Testing a local energy with a kink for a quartic potential on the line

(a) A particle on the line has H = −d²/dx² + V with V = x⁴/4 (ħ²/2m = 1). E₀ is its lowest energy. It is claimed that ξ = exp(|x|/4 − 5x²/12 − |x|³/24) has Hξ/ξ ≥ C = 37/48 for x ≠ 0, and hence that E₀ ≥ C. Check the argument and its conclusion.
(b) As in (a), with ξ = exp(3|x|/2 − 4x²/3 + |x|³/6) and C = 5/12.

Bounds are rounded outwards (lower ones down, upper ones up). Gaps and percentages come from the rounded numbers as printed.

(a) The ground state has no node, so work among even states. By symmetry all formulas are written for x > 0.

With W = −ξ′/ξ = x²/8 + 5x/6 − 1/4 and U = V + W′ − W²,
  W′ = x/4 + 5/6 and W² = x⁴/64 + 5x³/24 + 91x²/144 − 5x/12 + 1/16
  U = 15x⁴/64 − 5x³/24 − 91x²/144 + 2x/3 + 37/48
  U − 37/48 = 15x⁴/64 − 5x³/24 − 91x²/144 + 2x/3 = x(x − 4/3)²(15x/64 + 239/768) + (27/256)x(x − 28/27)² ≥ 0
so the premise is right. But W jumps from 1/4 to −1/4 at the origin, which adds −(1/2)δ(x) to U. The argument proves only H + (1/2)δ(x) ≥ 37/48.

The state ψ = e^(−ax²/2) has ⟨xⁿ⁺²⟩/⟨xⁿ⟩ = (n + 1)/(2a), and kinetic energy a/2. So ⟨H⟩ = a/2 + 3/(16a²), which has a minimum near a = 0.909, and a = 1 gives E₀ ≤ 1/2 + 3/16 = 11/16 < 0.688. That is less than C, so the conclusion is false.

A valid lower bound. For real W(x), integrating ‖ψ′ + Wψ‖² by parts gives H = A†A + U, with A = d/dx + W and U = V + W′ − W² (W(0) = 0 leaves no boundary term). As A†A ≥ 0, E₀ ≥ inf U, and a number lies under U if the difference can be written with no negative term. With W = bx² + ax, U = (1/4 − b²)x⁴ − 2abx³ − a²x² + 2bx + a, and inf U is largest near a = 0.595 and b = 0.177. For W = x²/5 + 3x/5,
  W′ = 2x/5 + 3/5 and W² = x⁴/25 + 6x³/25 + 9x²/25
  U = 21x⁴/100 − 6x³/25 − 9x²/25 + 2x/5 + 3/5
  U − 369/640 = (x − 5/4)²(21x²/100 + 57x/200 + 19/1600) + (1/80)(x − 5/8)² ≥ 0
so E₀ ≥ 369/640 > 0.576.

So 0.576 ≤ E₀ ≤ 0.688, a gap of 17% of the zero-point energy. Numerically (uncertified) E₀ ≈ 0.6680. On the same scale the lower bound misses it by 14%, and the upper by 3.0%. C ≈ 0.7708 lies above the numerical E₀ by 15% of that scale.

(b) With W = −ξ′/ξ = −x²/2 + 8x/3 − 3/2 and U = V + W′ − W²,
  W′ = 8/3 − x and W² = x⁴/4 − 8x³/3 + 155x²/18 − 8x + 9/4
  U = 8x³/3 − 155x²/18 + 7x + 5/12
  U − 5/12 = 8x³/3 − 155x²/18 + 7x = (8/3)x(x − 155/96)² + 167x/3456 ≥ 0
so the premise is right. But W jumps from 3/2 to −3/2 at the origin, which adds −3δ(x) to U. The argument proves only H + 3δ(x) ≥ 5/12.

With W = ax, U = x⁴/4 − a²x² + a, and inf U is largest near a = 0.630. For W = 2x/3,
  W′ = 2/3 and W² = 4x²/9
  U = x⁴/4 − 4x²/9 + 2/3
  U − 38/81 = x⁴/4 − 4x²/9 + 16/81 = (1/4)(x² − 8/9)² ≥ 0
so E₀ ≥ 38/81 > 0.469. That exceeds C, so the conclusion happens to be true.

Upper bound. The mean energy of any trial state is at least E₀. The state ψ = e^(−ax²/2) has ⟨xⁿ⁺²⟩/⟨xⁿ⟩ = (n + 1)/(2a), and kinetic energy a/2. So ⟨H⟩ = a/2 + 3/(16a²), which has a minimum near a = 0.909, and a = 1 gives E₀ ≤ 1/2 + 3/16 = 11/16 < 0.688.

A more flexible state does better. Take ψ = (1 + x²/2)φ with φ = e^(−3x²/4), so that ψ′/φ = −3x³/4 − x/2. Averaging over the normalized φ², ⟨xⁿ⁺²⟩/⟨xⁿ⟩ = (n + 1)/3, so ⟨x²⟩ = 1/3, ⟨x⁴⟩ = 1/3, ⟨x⁶⟩ = 5/9 and ⟨x⁸⟩ = 35/27. Then
  norm = ⟨x⁴/4 + x² + 1⟩ = 1/12 + 1/3 + 1 = 17/12
  kinetic = ⟨9x⁶/16 + 3x⁴/4 + x²/4⟩ = 5/16 + 1/4 + 1/12 = 31/48
  potential = ⟨x⁸/16 + x⁶/4 + x⁴/4⟩ = 35/432 + 5/36 + 1/12 = 131/432
and E₀ ≤ (31/48 + 131/432)/(17/12) = 205/306 < 0.670.

So 0.469 ≤ E₀ ≤ 0.670, a gap of 30% of the zero-point energy. Numerically (uncertified) E₀ ≈ 0.6680. On the same scale the lower bound misses it by 30%, and the upper bounds 0.688 and 0.670 by 3.0% and 0.30%. C ≈ 0.4167 lies below the numerical E₀ by 38% of that scale.